Which solvable potential comes closest to a power-law potential?

In the continuum in three dimensions, H = −∇² + V(r) (ħ = 1, mass ½), with V(r) = r^(7/2). With n radial nodes, bound the levels (n = 1, ℓ = 2), (n = 2, ℓ = 1), (n = 3, ℓ = 0) and (n = 2, ℓ = 3) by pointwise comparison with solvable potentials. Errors, in brackets, are relative to the kinetic energy.

Bounds are rounded outwards (lower ones down, upper ones up). Errors and the gap come from the printed numbers.

Let U be V plus the centrifugal term. If U − W ≥ c everywhere, min–max puts each level above c plus W's level, and U − W ≤ c puts it below. Each c is proved in interval arithmetic, for rounded parameters. Only some of the forms tried are listed. On each side the last is the best, leaving aside any that barely improves on a simpler one. Errors are measured from the middle of the node count's interval.

For n = 1, ℓ = 2, U = r^(7/2) + 6/r², and a validated node count gives 18.443 < E < 18.444, with a kinetic energy near 11.7.
- The oscillator form, W = s(s − 1)/r² + b²r², has the level b(4n + 2s + 1). With s = 3 and b = 1.95: W = 6/r² + 3.8025r² and U − W ≥ −4.59, tightest at r ≈ 1.7. Adding 1.95·11 ≈ 21.45 gives E ≥ 16.8 (14%).
- The Morse form, W = α²b²(e^(−2α(r − s)) − 2e^(−α(r − s))), has the level −α²(b − n − ½)² if b > n + ½, on the whole line, which only lowers it. With α = 0.38, s = 1.26 and b = 29.5: W = 125.6641[e^(−0.76(r − 1.26)) − 2e^(−0.38(r − 1.26))] and U − W ≥ 130.911, tightest at r ≈ 0.79 and 1.9. Adding −(0.38·28)² ≈ −113.210 gives E ≥ 17.70 (6.4%).
- From below, the search found no gain from moving s away from 3 in the oscillator form.
- The trigonometric Rosen–Morse form, W = s(s − 1)α²/sin²(αr) − bα cot(αr), has the level −b²/(2n + 2s)² + α²(n + s)² inside a wall at π/α. With α = 0.98, s = 3.67 and b = 7.85: W = 9.41086356/sin²(0.98r) − 7.693 cot(0.98r) and U − W ≤ −1.319, tightest at r ≈ 0.83 and 2.0. Adding 4.5766² − (7.85/9.34)² ≈ 20.239 gives E ≤ 18.92 (4.1%).
The gap is 10%. This is how far the two best curves lie from U:
r | 0.55 | 0.81 | 1.7 | 2.1 | 2.4
probability inside r | 2% | 15% | 51% | 85% | 98%
Morse, below | 2.66 | 0.01 | 0.26 | 0.15 | 1.68
trigonometric Rosen–Morse, above | 1.58 | 0.004 | 0.43 | 0.03 | 2.52

For n = 2, ℓ = 1, U = r^(7/2) + 2/r², and a validated node count gives 23.21 < E < 23.22, with a kinetic energy near 14.8.
- Oscillator, with s = 2 and b = 2.05: W = 2/r² + 4.2025r² and U − W ≥ −5.8, tightest at r ≈ 1.8. Adding 2.05·13 ≈ 26.65 gives E ≥ 20.8 (16%).
- Morse, with α = 0.43, s = 1.06 and b = 23.6: W = 102.981904[e^(−0.86(r − 1.06)) − 2e^(−0.43(r − 1.06))] and U − W ≥ 103.4, tightest at r ≈ 0.51 and 2.0. Adding −(0.43·21.1)² ≈ −82.32 gives E ≥ 21.0 (15%).
- Trigonometric Rosen–Morse, with α = 1, s = 2.79 and b = 8.44: W = 4.9941/sin²(r) − 8.44 cot(r) and U − W ≤ 2.44, tightest at r ≈ 0.63 and 2.2. Adding 4.79² − (8.44/9.58)² ≈ 22.17 gives E ≤ 24.7 (10%).

For n = 3, ℓ = 0, U = r^(7/2), and a validated node count gives 28.00 < E < 28.01, with a kinetic energy near 17.8.
- Morse, with α = 0.57, s = 0.56 and b = 14.2: W = 65.512836[e^(−1.14(r − 0.56)) − 2e^(−0.57(r − 0.56))] and U − W ≥ 56.24, tightest at r ≈ 0 and 1.9. Adding −(0.57·10.7)² ≈ −37.20 gives E ≥ 19.0 (51%).
- Oscillator, with s = 1 and b = 2.11: W = 4.4521r² and U − W ≥ −6.63, tightest at r ≈ 1.9. Adding 2.11·15 ≈ 31.65 gives E ≥ 25.0 (17%).
- Trigonometric Rosen–Morse, with α = 1.1, s = 1.62 and b = 5.47: W = 1.215324/sin²(1.1r) − 6.017 cot(1.1r) and U − W ≤ 6.26, tightest at r ≈ 0.35 and 2.3. Adding 5.082² − (5.47/9.24)² ≈ 25.48 gives E ≤ 31.8 (21%).

For n = 2, ℓ = 3, U = r^(7/2) + 12/r², and a validated node count gives 32.205 < E < 32.206, with a kinetic energy near 20.5.
- Oscillator, with s = 4 and b = 2.18: W = 12/r² + 4.7524r² and U − W ≥ −7.72, tightest at r ≈ 1.9. Adding 2.18·17 ≈ 37.06 gives E ≥ 29.3 (14%).
- Morse, with α = 0.35, s = 1.43 and b = 39.8: W = 194.0449[e^(−0.7(r − 1.43)) − 2e^(−0.35(r − 1.43))] and U − W ≥ 201.38, tightest at r ≈ 0.84 and 2.3. Adding −(0.35·37.3)² ≈ −170.43 gives E ≥ 30.9 (6.4%).
- Trigonometric Rosen–Morse, with α = 0.85, s = 4.99 and b = 15.1: W = 14.38504725/sin²(0.85r) − 12.835 cot(0.85r) and U − W ≤ −1.088, tightest at r ≈ 0.90 and 2.4. Adding 5.9415² − (15.1/13.98)² ≈ 34.135 gives E ≤ 33.05 (4.1%).

By these comparisons, the step from (n = 1, ℓ = 2) up to (n = 2, ℓ = 1) is between 2.0 and 7.0, which proves their order.